Quantum Max Cut on a triangle-free graph with 11 vertices and 16 edges

On 11 qubits, hᵢⱼ = (1 − SWAPᵢⱼ)/2 projects on a singlet. Bound the top eigenvalue λ of Σ hᵢⱼ over the 16 edges 1–2, 1–11, 2–3, 2–6, 3–4, 3–7, 4–5, 5–6, 5–8, 6–7, 6–10, 7–8, 7–11, 8–9, 9–10, 10–11.

Bounds are rounded outwards (lower ones down, upper ones up). Percentages come from the printed bounds, and the share of λ that the matching achieves is rounded down.

Any state's score bounds λ from below. A maximum cut, {1,3,4,6,8,9,11} | {2,5,7,10}, misses 1–11, 3–4, 8–9, and scores 13/2 as a product state. Singlets on the matching 1–11, 3–7, 4–5, 6–10, 8–9 leave 1/4 on the other edges, and score 5 + 11/4 = 7.75.

From above, a star of d edges has Σh ≤ (d+1)/2, so the positive parts of 2⟨h⟩ − 1 form a fractional matching. Its dual, yᵢ + yⱼ ≥ 1 with y = 1/2 on every vertex, gives λ ≤ (16 + 5.5)/2 = 10.75.

Squares of Hermitian operators are nonnegative, and expand by h² = h and {hᵢⱼ, hᵢₖ} = (hᵢⱼ + hᵢₖ − hⱼₖ)/2. Images are under the 6 symmetries generated by (1 4)(2 3)(5 11)(6 7)(8 10) and (1 4 9)(2 5 10)(3 8 11).
  (3 − 2(h₁,₂ + h₁,₁₁))² = 9 − 6(h₁,₂ + h₁,₁₁) − 2h₂,₁₁, weight 11, 3 images
  (7 − 4h₁,₂ − 3(h₂,₃ + h₂,₆))² = 49 − 28h₁,₂ − 22.5(h₂,₃ + h₂,₆) − 6(h₁,₃ + h₁,₆) − 4.5h₃,₆, weight 4, 6 images
  (5 − 2(h₂,₆ + h₅,₆ + h₆,₇ + h₆,₁₀))² = 25 − 10(h₂,₆ + h₅,₆ + h₆,₇ + h₆,₁₀) − 2(h₂,₅ + h₂,₇ + h₂,₁₀ + h₅,₇ + h₅,₁₀ + h₇,₁₀), weight 9, 2 images
The weighted sum is ≥ 0, with constant 3×11×9 + 6×4×49 + 2×9×25 = 1923. Dropping non-edges, each coefficient of −h should reach 180:
  1–2, 1–11, 3–4, 4–5, 8–9, 9–10: 11×6 + 4×28 = 178, short by 2 each
  2–3, 5–8, 10–11: 2×4×22.5 = 180
  2–6, 3–7, 5–6, 6–10, 7–8, 7–11: 4×22.5 + 9×10 = 180
  6–7: 2×9×10 = 180
Since h ≤ 1, λ ≤ (1923 + 12)/180 = 10.75.

Diagonalization certifies 9.2125 ≤ λ ≤ 9.2126. Measured from the lower end, the stars are 17% off and these squares 17%. At level k of a hierarchy, a semidefinite program finds the best sum of squares of degree-k polynomials in Paulis or swaps:
  Pauli level 1 (12 moments): λ ≤ 13.1219, 42% off
  swap level 1 (192 moments): λ ≤ 9.7585, 5.9% off
  Pauli level 2 (192 moments, 0.2 s): λ ≤ 9.4503, 2.6% off
  swap level 1 plus products of two edges (681 moments, 1 s): λ ≤ 9.2589, 0.50% off

Uncertified ⟨h⟩ at swap level 1 (in brackets, one of several top eigenstates, symmetrized), for one edge of each symmetry class: 0.65 (0.58) on 1–2, 0.66 (0.69) on 2–3, 0.55 (0.49) on 2–6, 0.58 (0.71) on 6–7. The relaxation puts 17.716 on the 55 pairs within {1…11}, where a total spin ≥ 1/2 allows (11 − 1)(11 + 3)/8 = 17.5. That constraint alone gives 9.7329, closing 5% of the gap.

Total spin 11/2 scores 0. For each lower total spin S, the top eigenvalue, and its bound from swap level 1 with ⟨hS²⟩ = S(S+1)⟨h⟩ imposed:
  S = 9/2, irrep [10,1], dimension 11 − 1 = 10: x/2 ≈ 3.151, where x² − 9x + 17 = 0; bound 3.152
  S = 7/2, irrep [9,2], dimension 55 − 11 = 44: 5.423; bound 5.680
  S = 5/2, irrep [8,3], dimension 165 − 55 = 110: 7.252; bound 7.718
  S = 3/2, irrep [7,4], dimension 330 − 165 = 165: 8.687; bound 9.062
  S = 1/2, irrep [6,5], dimension 462 − 330 = 132: 9.213; bound 9.723
Only S = 1/2 has a bound reaching λ.

By the printed squares alone, the matching achieves 7.75/10.75 ≥ 72.0% of λ. With an integral matching the star formula would read (16 + 5)/2 = 10.5, which the squares miss but diagonalization confirms.